Raising a lower bound with batches of operators: 8 electrons in 6 orbitals of hydrazoic acid with its N2–N3 bond stretched to 1.30 Å

Hydrazoic acid (HN₃, SMILES N=[N+]=[N-], with its heavy atoms numbered from the left), with its N2–N3 bond stretched from 1.12 to 1.30 Å. It lies in the xy plane. Bond lengths in Å: N1–N2 1.19. We keep 8 electrons in 6 atom-centred combinations of RHF/def2-SVP orbitals, and freeze the other 14. They are 1 = p(N2), 2 = p(N3), 3 = pz(N2), 4 = pz(N3), 5 = sp(N1), 6 = pz(N1).

Let a_p and b_p remove an up and a down electron from orbital p, and E_pq = a_p†a_q + b_p†b_q. Then H = Σ h_pq E_pq + ½ Σ (pq|rs) (E_pq E_rs − δ_qr E_ps) is defined by these rounded integrals, with h_pq = h_qp and (pq|rs) = (qp|rs) = (rs|pq). Any others are set to zero. That can drop small repulsion integrals, apart from their mean field, which we add to h. With that and the rounding, this H is only a model of the active space. Energies are in millihartree.
h11 = −3498, h22 = −2878, h33 = −3521, h44 = −2850, h55 = −3359, h66 = −3262, h12 = −98, h15 = −121, h25 = 2, h34 = −99, h36 = −134, h46 = −10
(11|11) = 746, (11|22) = 366, (11|33) = 676, (11|44) = 358, (11|55) = 345, (11|66) = 372, (22|22) = 704, (22|33) = 355, (22|44) = 632, (22|55) = 208, (22|66) = 218, (33|33) = 764, (33|44) = 362, (33|55) = 348, (33|66) = 387, (44|44) = 703, (44|55) = 199, (44|66) = 210, (55|55) = 787, (55|66) = 642, (66|66) = 715
(12|12) = 6, (13|13) = 39, (15|15) = 3, (24|24) = 35, (25|25) = 2, (26|26) = 2, (34|34) = 5, (35|35) = 2, (36|36) = 6, (56|56) = 73
(11|12) = −12, (11|15) = −7, (11|25) = 4, (11|34) = −11, (11|36) = −9, (22|12) = −9, (22|15) = −8, (22|25) = 9, (22|34) = −3, (22|36) = −9, (22|46) = 10, (33|12) = −12, (33|15) = −6, (33|25) = 5, (33|34) = −13, (33|36) = −9, (44|12) = −8, (44|15) = −8, (44|25) = 8, (44|34) = −3, (44|36) = −9, (44|46) = 11, (55|12) = −9, (55|15) = −2, (55|25) = 8, (55|34) = −9, (55|36) = −10, (55|46) = 11, (66|12) = −10, (66|15) = 5, (66|25) = 6, (66|34) = −11, (66|36) = −4, (66|46) = 11
(12|34) = 4, (13|24) = 4, (13|56) = 2, (15|36) = 3, (16|56) = 4, (26|56) = −5, (35|56) = −6, (45|56) = 2

E₀ is the lowest energy of this finite-basis H for 8 electrons with total spin 0. ⟨H⟩ is linear in the moments γ_pq = ⟨E_pq⟩ and Γ(pq|rs) = ⟨E_pq E_rs⟩ − δ_qr γ_ps, the spin-free one- and two-electron reduced density matrices (RDMs). As H is real, we can take the state to be real, with γ_pq = γ_qp and Γ(pq|rs) = Γ(rs|pq) = Γ(qp|sr). Minimizing ⟨H⟩ over all values of the moments that meet a chosen set of necessary conditions is a semidefinite program, and gives a lower bound (the variational 2-RDM method, or bootstrap).

Our operators are the excitations E_pq, the triplet excitations M_pq = √6 b_p†a_q, the singlet pairs S_pq = b_q a_p + b_p a_q, the triplet pairs T_pq = √6 a_q a_p, the hole pairs S† and T†, and c_p = √2 a_p and c†. The square roots only clear fractions. Averaging a state over all directions of its spin leaves γ and Γ unchanged, so we always do so, for trial states too. Then γ and Γ determine the averages of our operators' products.

The N-representability conditions that we impose are:
- Sum rules, two for the number of electrons and one for the total spin: Σ γ_pp = 8, Σ_r Γ(pq|rr) = 7γ_pq and Σ_r Γ(pr|rq) = −2γ_pq.
- Box bounds: 0 ≤ γ_pp ≤ 2, 0 ≤ Γ(pp|qq) ≤ 4, and any other γ is within ±1 and Γ within ±2.
- ⟨A†A⟩ ≥ 0 for each single operator A above.
- The square O†O has ⟨O†O⟩ ≥ 0 for every real combination O of the operators in a chosen basis, so that their moment matrix ⟨A†B⟩ is positive semidefinite. It has a block for each type of operator, and the constant 1 counts as type E. Complete blocks give the P (S, T), Q (S†, T†) and G (E, M) conditions.

This H is small enough to diagonalize, so we do that first. To make a trial state, we take the main kets of the exact lowest state, and optimize and round their amplitudes. This trial state, which we don't normalize, gives an upper bound. In its kets, pq creates the singlet pair a_p†b_q† + a_q†b_p†, and pp creates a_p†b_p†.
ψ = 50|12 33 46 55⟩ − 48|11 36 44 55⟩ − 48|12 36 44 55⟩ − 46|12 34 55 66⟩ − 44|11 44 55 66⟩ − 40|12 44 55 66⟩ + 38|22 33 46 55⟩ − 31|22 34 55 66⟩ + 30|11 25 34 66⟩ + 27|11 25 44 66⟩ − 27|11 34 55 66⟩ − 27|12 33 44 55⟩ + 26|11 33 46 55⟩ − 25|22 33 55 66⟩ − 24|11 33 44 55⟩ − 24|15 22 34 66⟩ − 21|12 33 55 66⟩ − 20|22 36 44 55⟩ − 19|11 25 33 46⟩ + 19|11 25 36 44⟩ − 19|15 22 33 66⟩ + 17|15 22 33 46⟩ − 16|22 44 55 66⟩ − 13|15 22 44 66⟩ + 12|11 25 33 66⟩ − 12|22 33 44 55⟩ − 10|15 22 36 44⟩ − 9|11 22 34 66⟩ − 8|11 33 55 66⟩ + 7|11 25 33 44⟩ − 6|11 22 33 66⟩ − 5|11 22 44 66⟩ − 5|13 24 55 66⟩ + 4|11 22 33 46⟩ − 4|15 22 33 44⟩ + 4|16 24 33 55⟩ − 3|11 22 36 44⟩ + 3|11 24 35 66⟩ − 2|11 24 33 56⟩
Its energy is U ≈ −15599.155, and its correlation energy, counted from the determinant of its most occupied natural orbitals, is 122. The orbitals hold 1.19, 1.03, 1.22, 1.38, 1.78 and 1.40 electrons. By the gap we mean U minus the lower bound, and by a gain or loss a rise or fall of the lower bound. We also solve with complete blocks beforehand, and use that bound and E₀ to judge our progress and decide when to stop.

We start with these operators in the basis:
Complete blocks: S†, T†
The bound is then −15901.

For a large molecule, one solve for each operator is too slow, so here we add batches of up to 8. A candidate is an operator or small group that would give its block a negative eigenvalue at the minimizer, and its square is that of the lowest eigenvector. In each round we shortlist up to 80 candidates, by cheap estimates that use ψ. Choices are made before rounding, and ties or very near ties are broken arbitrarily. Gains, losses and computed bounds follow from the rounded gaps, so a very small gain or loss shows as zero. Moments, matrix entries, weights and other diagnostics are each rounded from unrounded values, so they can disagree in the last digits, or show as zero when small. Numbers are computed in floating point unless they are called proved. Proved bounds are rounded outwards, and the windows between them come from the printed numbers, as do percentages. By the minimizer we mean the optimal moments, taken near their analytic centre if they aren't unique.

If a square averages to −v at the minimizer, forcing it up to zero should raise the bound by about kv²/2, where k is its stiffness. A new operator often gains more than that, since it allows other squares too. One extra solve gives the stiffness of every square: 1/k = gᵀ(∇²Φ)⁻¹g, where g is the gradient of that average with respect to the independent moments, and Φ = −μ Σ log det is the interior-point solver's barrier, summed over the blocks and scalar inequalities, at the central path's point with μ = gap/200.

Candidates can overlap, if they push the minimizer the same way. With C_ij = g_iᵀ(∇²Φ)⁻¹g_j, the overlap of two is C_ij/√(C_ii C_jj), and a batch's joint estimate is the maximum of w·v − wᵀCw/2 over weights w ≥ 0. We fill batches in several ways: by violation per operator, by estimate per operator, by whatever adds most to the joint estimate per operator, and by estimate within each of the two most promising blocks, if that gives a full batch that is new. To offset the factors √6, we divide the violations in blocks M, T and T† by 3 before comparing them. We then solve again for each batch and keep the best. The gains of single candidates and pairs are shown only for comparison, and the pairs are mostly those with the lowest and highest overlaps.

The dual solution is a certificate: it writes ⟨H⟩ as the bound plus nonnegative terms, such as weighted squares. A term's slack is its value in ψ, so the slacks add up to the gap and show where the bound, or ψ, falls short. In a tight certificate, an operator's square can therefore have a large weight only if the operator nearly annihilates ψ. A certificate's split into squares isn't unique, so squares that we quote in different places can come from different splits.

Round 1. The gap is 302.
Slack in each block or other part of the certificate, leaving out any that rounds to zero: box bounds 6, single operators 8, S† 149, T† 139.
Terms with most slack, taking at most one from each block: the square of T24† + 0.58 T13† + 0.44 T56† + 0.25 T14† + … with weight 111 has 81; the square of S66† + 0.93 S33† − 0.68 S36† + 0.56 S44† + … with weight 32 has 61.
The off-diagonal moments that lower the minimizer's energy most, relative to ψ, are γ36 = 0.73 (0.65 in ψ; coefficient −268 in ⟨H⟩, counting every term with this moment).
The candidates in any of the batches:
add | lowest eigenvector of the enlarged matrix | eigenvalue −v | eigenvector's square in ψ | k | kv²/2 | gain
E22, E33, E36 | 0.7 E33 − 0.6 E22 − 0.5 E36 | −0.80 | 0.20 | 190 | 61 | 28
E22, E33, E44, E66 | 0.6 E22 − 0.5 E33 − 0.4 E66 + 0.4 E44 | −1.0 | 0.26 | 260 | 130 | 82
M23, M26 | 0.7 M23 − 0.7 M26 | −1.4 | 0.74 | 23 | 23 | 9
M23, M26, M41 | 0.6 M23 − 0.6 M26 − 0.4 M41 | −2.2 | 0.78 | 17 | 41 | 19
M23, M26, M41, M45 | 0.6 M23 − 0.6 M26 − 0.4 M41 + 0.2 M45 | −2.5 | 0.73 | 11 | 34 | 19
S33, S36, S66 | 0.7 S36 − 0.5 S66 − 0.5 S33 | −1.2 | 0.17 | 47 | 34 | 19
Some pairs of them:
one | other | overlap | gain from both
E22, E33, E36 | M23, M26 | 0.77 | 28
E22, E33, E44, E66 | S33, S36, S66 | 0.78 | 82
M23, M26 | S33, S36, S66 | 0.69 | 19
M23, M26, M41, M45 | S33, S36, S66 | 0.16 | 27
The batches:
filled by | candidates | sum of estimates | joint estimate | gain
most violated | S33, S36, S66; E22, E33, E36; M23, M26 | 118 | 63 | 28
highest estimates | E22, E33, E44, E66; M23, M26, M41 | 171 | 148 | 89
best joint estimate | E22, E33, E44, E66; M23, M26, M41, M45 | 164 | 155 | 91
We keep E22, E33, E44, E66, M23, M26, M41 and M45.

Round 2. The gap is 211.4.
The candidates in any of the batches:
add | eigenvector | −v | in ψ | k | kv²/2 | gain
1 | 0.5 E44 + 0.5 E22 − 0.2 E66 − 0.6 + … | −0.089 | 0.18 | 9300 | 37 | 36.3
E11 | 0.6 E44 + 0.5 E22 − 0.5 E11 − 0.4 E33 + … | −0.31 | 0.40 | 400 | 19 | 26.2
E15 | 0.5 E66 − 0.5 E44 − 0.5 E22 − 0.3 E15 + … | −0.065 | 0.35 | 3500 | 7.4 | 9.1
E21 | 0.6 E44 + 0.5 E22 − 0.5 E66 − 0.2 E21 + … | −0.041 | 0.24 | 7200 | 6.1 | 5.8
E43 | 0.5 E44 + 0.5 E22 − 0.5 E33 − 0.4 E43 + … | −0.29 | 0.11 | 1900 | 80 | 51.2
E46 | 0.5 E44 + 0.5 E22 − 0.5 E66 + 0.4 E46 + … | −0.21 | 0.16 | 1400 | 31 | 30.5
E51 | 0.5 E51 − 0.5 E66 + 0.4 E44 + 0.4 E22 + … | −0.14 | 0.26 | 1900 | 19 | 20.8
E52 | 0.6 E66 − 0.6 E22 − 0.4 E44 + 0.3 E52 + … | −0.038 | 0.18 | 4800 | 3.5 | 5.6
E55 | 0.6 E44 + 0.6 E22 − 0.4 E55 − 0.3 E66 + … | −0.17 | 0.27 | 840 | 12 | 21.0
M21, M22, M25 | 0.8 M21 − 0.5 M25 − 0.4 M22 | −1.2 | 0.21 | 39 | 28 | 13.5
M32 | 0.6 M41 − 0.5 M23 + 0.4 M26 + 0.3 M32 + … | −0.16 | 0.47 | 29 | 0.4 | 0.8
M42 | 0.6 M41 − 0.5 M23 + 0.4 M26 − 0.3 M42 + … | −0.22 | 0.41 | 27 | 0.7 | 1.0
M43, M46 | 0.7 M43 − 0.7 M46 | −0.70 | 0.29 | 30 | 7.4 | 2.4
M62 | 0.6 M41 − 0.5 M23 + 0.4 M26 − 0.3 M62 + … | −0.14 | 0.50 | 31 | 0.3 | 0.7
S23, S24, S26 | 0.6 S23 − 0.6 S24 − 0.5 S26 | −0.61 | 0.061 | 110 | 20 | 8.8
Some pairs of them:
one | other | overlap | gain from both
E11 | E52 | −0.39 | 46.7
E51 | E55 | 0.80 | 29.2
M32 | M42 | 0.97 | 1.0
M32 | M62 | 0.99 | 0.8
The batches:
filled by | candidates | sum of estimates | joint estimate | gain
most violated | E11; E43; E46; S23, S24, S26; E55; E51 | 181 | 96 | 93.9
highest estimates | E43; 1; E46; E11; E51; E55; E15; E21 | 211.5 | 95 | 122.7
best joint estimate | E43; E46; M32; E52; E11; M43, M46; M62 | 141.6 | 108 | 98.9
block M only | M21, M22, M25; M43, M46; M42; M32; M62 | 36.8 | 29 | 18.1
We keep the constant, E11, E15, E21, E43, E46, E51 and E55.

Round 3. The gap is 88.7.
The candidates in any of the batches:
add | eigenvector | −v | in ψ | k | kv²/2 | gain
E12 | 0.5 E22 − 0.5 E11 + 0.4 E12 − 0.3 E33 + … | −0.12 | 0.041 | 3000 | 22 | 31.6
E34 | 0.5 E44 − 0.4 E11 − 0.4 E33 + 0.4 E34 + … | −0.088 | 0.053 | 4100 | 16 | 22.7
E52 | 0.5 E22 − 0.5 E52 + 0.4 E44 − 0.3 E66 + … | −0.054 | 0.028 | 2100 | 3.1 | 5.5
E63 | 0.7 E63 − 0.5 E66 + 0.4 E22 − 0.2 E43 + … | −0.16 | 0.048 | 490 | 6.3 | 15.0
E64 | 0.5 E22 + 0.5 E44 − 0.4 E66 − 0.4 E64 + … | −0.087 | 0.050 | 1600 | 6.1 | 15.1
M14 | 0.5 M23 − 0.5 M26 − 0.4 M41 + 0.4 M14 + … | −0.38 | 0.39 | 81 | 5.8 | 2.7
M24 | 0.6 M23 − 0.5 M26 − 0.4 M41 − 0.4 M24 + … | −0.48 | 0.27 | 66 | 7.6 | 3.2
M32 | 0.5 M32 − 0.5 M23 + 0.5 M26 + 0.5 M41 + … | −0.64 | 0.46 | 30 | 6.1 | 3.4
M36, M66 | 0.8 M36 + 0.6 M66 | −0.090 | 0.054 | 560 | 2.3 | 3.0
M42 | 0.5 M41 − 0.5 M23 − 0.5 M42 + 0.4 M26 + … | −0.46 | 0.35 | 37 | 3.9 | 2.2
M43, M44, M46 | 0.7 M43 − 0.7 M46 − 0.3 M44 | −0.18 | 0.048 | 29 | 0.5 | 3.0
M54 | 0.6 M54 − 0.5 M23 + 0.4 M26 + 0.4 M41 + … | −0.28 | 0.34 | 92 | 3.6 | 2.3
M62 | 0.5 M62 − 0.5 M41 + 0.5 M23 − 0.4 M26 + … | −0.55 | 0.44 | 39 | 5.9 | 3.2
Some pairs of them:
one | other | overlap | gain from both
E64 | M14 | 0.23 | 17.1
M14 | M24 | 0.88 | 3.2
M14 | M43, M44, M46 | −0.28 | 6.6
M32 | M62 | 0.92 | 3.6
The batches:
filled by | candidates | sum of estimates | joint estimate | gain
most violated | M32; M62; E63; M24; M42; M14; E12; M54 | 61.2 | 34 | 52.8
highest estimates | E12; E34; M24; E63; M32; E64; M62; M14 | 75.8 | 41 | 63.9
best joint estimate | E12; M24; E34; E63; M43, M44, M46; E52 | 55.5 | 49 | 61.3
block M only | M24; M32; M62; M14; M42; M54; M36, M66 | 35.2 | 12 | 8.6
We keep E12, E34, E63, E64, M14, M24, M32 and M62. To see why E12 and E11 go together, note that E12|12 36 44 55⟩ = E11|11 36 44 55⟩. These kets have amplitudes −48 and −48 in ψ, so they cancel in E12 − E11. Its square averages to 0.51 in ψ, against 1.3 for E12 alone. The new certificate has E12 in the square of E22 + 0.72 E44 − 0.61 E11 + 0.48 E12 − 0.49 + …, with weight 130, and its cross terms with E12 supply −139 of the coefficient −196 of γ12 in ⟨H⟩.

Round 4. The gap is 24.75.
Slack by part: single operators 0.2, E 7.8, M 1.2, S† 13.0, T† 2.6.
Terms with most slack: the square of S55† + 0.77 S11† + 0.74 S33† + 0.38 S44† + … with weight 27 has 6; the square of E22 + 0.77 E44 − 0.51 E33 − 0.78 + … with weight 156 has 5.
Off the diagonal, the energy is lowered most by Γ(13|13) = −0.12 (0.00 in ψ; coefficient 39 in ⟨H⟩), γ15 = 0.414 (0.401 in ψ; coefficient −242 in ⟨H⟩), Γ(24|42) = −0.77 (−0.70 in ψ; coefficient 35 in ⟨H⟩) and Γ(56|56) = −0.024 (0.000 in ψ; coefficient 73 in ⟨H⟩).
The candidates in any of the batches:
add | eigenvector | −v | in ψ | k | kv²/2 | gain
E13, E31, E42, E65 | 0.7 E42 + 0.6 E31 + 0.4 E65 + 0.3 E13 | −0.038 | 0.037 | 340 | 0.25 | 0.88
E25 | 0.5 E11 − 0.4 E22 + 0.4 E51 − 0.2 E25 + … | −0.010 | 0.0072 | 4700 | 0.24 | 0.70
E36 | 0.6 E33 − 0.4 E36 + 0.3 E11 − 0.3 E22 + … | −0.022 | 0.011 | 6500 | 1.6 | 3.96
E52 | 0.6 E52 + 0.3 E66 + 0.3 E12 + 0.3 E55 + … | −0.019 | 0.0064 | 5500 | 1.0 | 2.27
M13 | 0.6 M13 + 0.5 M41 + 0.3 M26 − 0.3 M14 + … | −0.29 | 0.25 | 34 | 1.4 | 1.27
M16 | 0.5 M16 − 0.5 M41 − 0.4 M32 + 0.3 M23 + … | −0.27 | 0.24 | 53 | 1.9 | 1.51
M31 | 0.6 M31 + 0.4 M23 + 0.4 M14 − 0.4 M26 + … | −0.23 | 0.24 | 15 | 0.40 | 0.59
M35 | 0.5 M32 + 0.4 M41 − 0.4 M23 + 0.4 M35 + … | −0.075 | 0.22 | 79 | 0.22 | 0.33
M53 | 0.7 M53 − 0.5 M41 + 0.3 M14 + 0.3 M45 + … | −0.14 | 0.20 | 41 | 0.40 | 0.48
M56 | 0.6 M56 + 0.5 M41 − 0.3 M23 + 0.3 M32 + … | −0.18 | 0.16 | 70 | 1.1 | 0.98
M61 | 0.6 M61 − 0.4 M14 − 0.4 M23 + 0.3 M32 + … | −0.21 | 0.26 | 15 | 0.33 | 0.51
M65 | 0.5 M41 + 0.4 M32 − 0.4 M23 − 0.4 M65 + … | −0.083 | 0.24 | 69 | 0.24 | 0.34
Some pairs of them:
one | other | overlap | gain from both
E13, E31, E42, E65 | E36 | −0.35 | 5.19
M13 | M61 | 0.76 | 1.71
M31 | M61 | 0.93 | 0.74
M35 | M65 | 0.92 | 0.36
The batches:
filled by | candidates | sum of estimates | joint estimate | gain
most violated | M13; M16; M31; M61; M56; M53; M65; M35 | 5.99 | 2.0 | 3.03
highest estimates | M16; E36; M13; M56; E52; M31; M53; M61 | 8.13 | 4.4 | 7.59
best joint estimate | M16; E36; E25; E52; E13, E31, E42, E65 | 4.99 | 5.7 | 7.52
We keep E36, E52, M13, M16, M31, M53, M56 and M61. The operator E36 + 1.1 E46 puts an electron into the bonding combination of pz(N2) and pz(N3), φ3 + 1.1φ4 (where φ_p is orbital p), which already holds 1.94 electrons. So its square averages to only 0.16 in ψ, against 1.0 for E36 alone. The new certificate has E36 in the square of E33 + 0.83 E11 − 0.35 E36 − 2.67 + …, with weight 193.

Round 5. The gap is 17.16.
Off the diagonal, the energy is lowered most by Γ(13|31) = −0.75 (−0.70 in ψ; coefficient 39 in ⟨H⟩), Γ(24|42) = −0.76 (−0.70 in ψ; coefficient 35 in ⟨H⟩) and Γ(24|24) = −0.05 (0.00 in ψ; coefficient 35 in ⟨H⟩).
The candidates in any of the batches:
add | eigenvector | −v | in ψ | k | kv²/2 | gain
E25 | 0.6 E22 − 0.5 E11 + 0.3 E12 + 0.2 E25 + … | −0.0082 | 0.012 | 11000 | 0.37 | 0.82
E41, E42, E61, E62 | 0.6 E41 − 0.5 E61 − 0.5 E42 + 0.4 E62 | −0.033 | 0.016 | 2300 | 1.3 | 0.77
M12, M22, M43, M46 | 0.8 M12 + 0.5 M22 − 0.3 M46 + 0.2 M43 | −0.036 | 0.10 | 210 | 0.14 | 0.15
M35 | 0.4 M13 − 0.4 M31 + 0.3 M32 + 0.3 M35 + … | −0.037 | 0.046 | 95 | 0.07 | 0.14
M42 | 0.6 M42 − 0.4 M13 − 0.4 M24 − 0.3 M41 + … | −0.14 | 0.10 | 34 | 0.33 | 0.36
M54 | 0.6 M54 − 0.3 M53 + 0.3 M31 − 0.3 M13 + … | −0.071 | 0.069 | 54 | 0.14 | 0.22
M65 | 0.4 M13 − 0.4 M31 + 0.3 M32 − 0.3 M65 + … | −0.040 | 0.051 | 81 | 0.06 | 0.12
Some pairs of them:
one | other | overlap | gain from both
E25 | M35 | −0.11 | 1.02
E25 | M65 | −0.08 | 0.98
M35 | M65 | 0.98 | 0.15
M54 | M65 | 0.57 | 0.25
The batches:
filled by | candidates | sum of estimates | joint estimate | gain
most violated | M42; M54; M65; M35; E41, E42, E61, E62 | 1.90 | 1.5 | 1.36
highest estimates | E25; M42; E41, E42, E61, E62; M54; M35 | 2.21 | 1.8 | 2.34
best joint estimate | E25; M42; E41, E42, E61, E62; M54; M35 | 2.21 | 1.8 | 2.34
block M only | M42; M54; M35; M65; M12, M22, M43, M46 | 0.74 | 0.48 | 0.73
We keep E25, E41, E42, E61, E62, M35, M42 and M54. The operator E25 + 1.1 E15 puts an electron into the bonding combination of p(N3) and p(N2), φ2 + 1.1φ1, which already holds 1.92 electrons. So its square averages to only 0.19 in ψ, against 1.1 for E25 alone. The new certificate has E25 in the square of E22 + 0.64 E44 + 0.21 E15 + 0.18 E25 − 0.84 + …, with weight 121.

Round 6. The gap is 14.82.
Slack by part: E 5.1, M 0.5, S† 7.2, T† 2.0.
The candidates in any of the batches:
add | eigenvector | −v | in ψ | k | kv²/2 | gain
E13, E16, E23, E26 | 0.5 E13 − 0.4 E16 − 0.4 E26 + 0.4 E23 + … | −0.031 | 0.026 | 1800 | 0.86 | 0.85
E24 | 0.6 E41 − 0.5 E61 − 0.5 E42 − 0.07 E24 + … | −0.0030 | 0.018 | 6900 | 0.03 | 0.07
E35 | 0.6 E41 − 0.6 E42 + 0.4 E62 + 0.09 E35 + … | −0.0021 | 0.011 | 7000 | 0.02 | 0.06
E45 | 0.6 E42 − 0.6 E41 − 0.4 E62 + 0.2 E45 + … | −0.010 | 0.0066 | 3300 | 0.17 | 0.30
E54 | 0.6 E41 − 0.5 E61 + 0.5 E62 − 0.1 E54 + … | −0.0024 | 0.016 | 7200 | 0.02 | 0.06
M65 | 0.4 M23 − 0.3 M31 − 0.3 M65 − 0.3 M26 + … | −0.021 | 0.057 | 36 | 0.01 | 0.02
Some pairs of them:
one | other | overlap | gain from both
E13, E16, E23, E26 | E24 | 0.26 | 1.03
E24 | E54 | 0.91 | 0.08
E35 | E45 | 0.89 | 0.39
E45 | M65 | −0.40 | 0.36
The batches:
filled by | candidates | sum of estimates | joint estimate | gain
most violated | E45; E13, E16, E23, E26; M65; E24; E54 | 1.09 | 1.0 | 2.03
highest estimates | E13, E16, E23, E26; E45; E24; E54; E35 | 1.10 | 0.93 | 2.25
best joint estimate | E13, E16, E23, E26; E45; M65; E24; E54 | 1.09 | 1.0 | 2.03
We keep E13, E16, E23, E24, E26, E35, E45 and E54. The operator E26 + 1.1 E16 puts an electron into the bonding combination of p(N3) and p(N2), φ2 + 1.1φ1, which already holds 1.92 electrons. So its square averages to only 0.11 in ψ, against 0.68 for E26 alone. The new certificate has E26 in the square of E54 + 0.96 E13 − 0.92 E16 − 0.87 E26 + …, with weight 15.

Round 7. The gap is 12.57.
Terms with most slack: the square of E22 + 0.81 E44 + 0.29 E12 − 1.47 + … with weight 204 has 3.5; the square of S55† + 0.7 S44† + 0.49 S34† + 0.45 S33† + … with weight 43 has 2.2.
Off the diagonal, the energy is lowered most by Γ(13|31) = −0.75 (−0.70 in ψ; coefficient 39 in ⟨H⟩), Γ(13|13) = −0.04 (0.00 in ψ; coefficient 39 in ⟨H⟩), Γ(24|24) = −0.027 (0.000 in ψ; coefficient 35 in ⟨H⟩) and Γ(24|42) = −0.725 (−0.703 in ψ; coefficient 35 in ⟨H⟩).
The candidates in any of the batches:
add | eigenvector | −v | in ψ | k | kv²/2 | gain
E14 | 0.4 E13 − 0.4 E14 + 0.4 E23 − 0.4 E16 + … | −0.014 | 0.010 | 5400 | 0.53 | 0.57
E31, E32 | 0.5 E32 − 0.5 E31 − 0.3 E41 + 0.3 E35 + … | −0.024 | 0.013 | 3500 | 1.0 | 0.72
E53 | 0.6 E53 − 0.5 E54 − 0.4 E23 + 0.3 E26 + … | −0.0059 | 0.0062 | 6000 | 0.10 | 0.21
E56 | 0.7 E56 + 0.6 E13 + 0.3 E24 − 0.2 E26 + … | −0.0025 | 0.0058 | 5700 | 0.02 | 0.04
E65 | 0.4 E16 − 0.4 E13 + 0.4 E26 + 0.1 E65 + … | −0.00067 | 0.015 | 23000 | 0.01 | 0.02
M12, M21, M22, M25 | 0.6 M22 + 0.6 M12 − 0.4 M21 + 0.2 M25 | −0.020 | 0.024 | 480 | 0.10 | 0.12
M65 | 0.5 M42 + 0.4 M31 + 0.4 M24 + 0.3 M65 + … | −0.017 | 0.044 | 68 | 0.01 | 0.02
Some pairs of them:
one | other | overlap | gain from both
E31, E32 | E65 | 0.35 | 0.76
E31, E32 | M12, M21, M22, M25 | 0.09 | 0.76
E53 | E56 | 0.32 | 0.24
E56 | M65 | −0.37 | 0.09
The batches:
filled by | candidates | sum of estimates | joint estimate | gain
most violated | E14; E31, E32; E53; M65; E56; E65 | 1.67 | 1.8 | 1.82
highest estimates | E14; E31, E32; E53; M12, M21, M22, M25 | 1.73 | 1.8 | 1.66
best joint estimate | E14; E31, E32; E53; M12, M21, M22, M25 | 1.73 | 1.8 | 1.66
We keep E14, E31, E32, E53, E56, E65 and M65. The operator E14 + 2 E54 puts an electron into the bonding combination of p(N2) and sp(N1), φ1 + 2φ5, which already holds 1.98 electrons. So its square averages to only 0.050 in ψ, against 0.56 for E14 alone. The new certificate has E14 in the square of E14 − 0.98 E13 + 0.85 E16 + 0.64 E54 + …, with weight 11.

With 55 operators added, the bound is −15609.91 and the gap is 10.75. We stop here, because we find too few candidates to choose between batches.

To judge what completing one block would gain, we can add up kv²/2 over the negative eigenvectors that it would have at the last minimizer:
block | lowest eigenvalue | Σ kv²/2 | gain
M | −0.049 | 1.3 | 0.93
S | −0.060 | 0.73 | 0.60
T | 0.071 | 0 | 0.00
Completing every block, which gives all of P, Q and G, would leave a gap of 9.30. Adding the T1 and T2 conditions as well, ⟨O†O + OO†⟩ ≥ 0 for every cubic O, would leave 2.969.

Call an orbital full if it holds over 1.5 electrons in ψ, empty if under 0.5, and otherwise half-full. This is what the bound loses when a whole class of operators is taken out of the basis, leaving aside the constant and any linear operators:
block | takes electrons from | puts them into | operators | loss
E | half-full | half-full | 25 | 264.1
E | full | half-full | 5 | 2.75
E | half-full | full | 5 | 11.87
E | full | full | 1 | 0.00
M | half-full | half-full | 12 | 0.51
M | full | half-full | 3 | 0.14
M | half-full | full | 3 | 0.34
S† | – | half-full, half-full | 15 | 73.7
S† | – | full, half-full | 5 | 14.86
S† | – | full, full | 1 | 7.27
T† | – | half-full, half-full | 10 | 8.90
T† | – | full, half-full | 5 | 6.58

The sum-of-squares certificate for the conditions that we chose, rounded to rational numbers and verified in exact arithmetic, proves E₀ ≥ −15609.91. These are some of its main squares:
weight | operator | slack
276 | E22 + 0.86 E44 + 0.27 E33 − 2.79 + … | 2.6
220 | E33 + 0.86 E11 − 0.33 E36 − 2.45 + … | 1.3
51 | T35† + 0.56 T16† − 0.36 T45† − 0.25 T26† + … | 0.2
30 | E11 − 0.56 E12 + 0.54 E44 − 1.7 + … | 0.5
26 | S12† + 0.94 S11† + 0.72 S22† − 0.12 S34† + … | 0.4
19 | T14† − 0.75 T23† + 0.57 T16† + 0.43 T13† + … | 0.4
Note that T35†|11 25 34 66⟩ = −T16†|12 33 46 55⟩. These kets have amplitudes 30 and 50 in ψ, so they cancel in T35† + 0.6 T16†. Its square averages to 0.0024 in ψ, against 0.29 for T35† alone.

With the trial state, we have proved −15609.91 ≤ E₀ ≤ −15599.15, a window of 10.76, or 8.8% of ψ's correlation energy. Our earlier diagonalization gave E₀ ≈ −15600.52, so the lower bound is off by 9.39 and the upper by 1.37.